Nucleation of superconductivity in a film in a stepped magnetic field

The linearized Ginzburg–Landau operator H = −∂²/∂x² + (−i∂/∂y − A(x))² acts in the continuum strip, with ∂ψ/∂x = 0 at x = 0 and ∂ψ/∂x = 0 at x = 2.5. The field B = A′ is 0.5 for 0 < x < 1 and 2 for 1 < x < 2.5, and A(0) = 0. Enclose E, the bottom of the spectrum.

Bounds are rounded outwards (lower ones down, upper ones up), and the least values of G and the parabolas' minima are rounded down. Gaps come from the printed numbers.

Here A = ½x and 2x − 1.5 in turn. For ψ = e^(iky)f(x), the potential for f is (A − k)², with lowest level E(k).

From above, take f = 55 − 12x − 4x² on 0 < x < 2.5.
x | ∫f² | ∫f′² | ∫Af² | ∫A²f²
0 to 1 | 34403/15 | 784/3 | 30611/60 | 66929/420
1 to 2.5 | 8523/10 | 1032 | 11079/10 | 489339/280
The best k is ⟨A⟩ ≈ 0.5144, with energy 0.4111 + 0.6062 − 0.2646, so E ≤ 0.753.

At k = 0.4, for any continuous F, expanding ∫(f′ + Ff)² ≥ 0 bounds E(k) by the least of G = F′ − F² + (A − 0.4)².
x | F | G | least
0 to 0.25 | 0.44x | 0.6 − 0.4x + 0.0564x² | 0.503
0.25 to 0.5 | −0.03 + 0.56x | 0.7191 − 0.3664x − 0.0636x² | 0.520
0.5 to 0.75 | −0.09 + 0.68x | 0.8319 − 0.2776x − 0.2124x² | 0.504
0.75 to 1 | −0.27 + 0.92x | 1.0071 + 0.0968x − 0.5964x² | 0.507
1 to 1.25 | −0.35 + x | 4.4875 − 6.9x + 3x² | 0.520
1.25 to 1.5 | −0.3 + 0.96x | 4.48 − 7.024x + 3.0784x² | 0.510
1.5 to 1.75 | 0.24 + 0.6x | 4.1524 − 7.888x + 3.64x² | 0.510
1.75 to 2 | 1.92 − 0.36x | −0.4364 − 6.2176x + 3.8704x² | 0.535
2 to 2.25 | 6.08 − 2.44x | −35.7964 + 22.0704x − 1.9536x² | 0.530
2.25 to 2.5 | 13.82 − 5.88x | −193.2624 + 154.9232x − 30.5744x² | 0.531
The boundary terms have the right sign, as F(0) = 0 ≥ 0 and F(2.5) = −0.88 ≤ 0, so E(0.4) ≥ 0.503, against an uncertified estimate of 0.637.

A ranges from 0 to 3.5, and beyond those k the potential only rises. In between, E(k) − k² is a minimum of functions linear in k, so it's concave and lies above its chords. Fine step potentials bound E(k) at each node:
k | E(k) ≥ | parabola below E back to the last node (rounded) | its minimum
0 | 0.787 | – | –
0.4 | 0.637 | k² − 0.7750k + 0.7870 | 0.636 at 0.39
0.7 | 0.685 | k² − 0.9400k + 0.8530 | 0.632 at 0.47
1.6 | 1.151 | k² − 1.7822k + 1.4426 | 0.648 at 0.89
2.3 | 1.134 | k² − 3.9243k + 4.8699 | 1.019 at 1.96
3.5 | 1.994 | k² − 5.0833k + 7.5357 | 1.075 at 2.54
The weakest stretch, 0.4 to 0.7, gives E ≥ 0.632.

Finite elements at k = 0.435 give E ≤ 0.636358. Adding nodes where the bound is weakest, with each E(k) bounded to five places:
nodes | weakest k | lower | gap/max abs(B) | seconds
2 | 1.58 | −1.8 | 1.2 | 0.05
4 | 0.42 | 0.608 | 0.014 | 0.08
7 | 0.43 | 0.63599 | 1.8e-4 | 0.1
9 | 0.43 | 0.636295 | 3.2e-5 | 0.2
With 9 nodes, the parabolas stay above the unrounded upper bound outside [0.4, 0.47], so any minimizing k lies there.

At k = 0.435, ⟨x⟩ ≈ 0.65, ⟨(A − k)²⟩ ≈ 0.241 and E″ ≈ 1.5, and the regions hold 0.7817 and 0.2183 of the state (uncertified).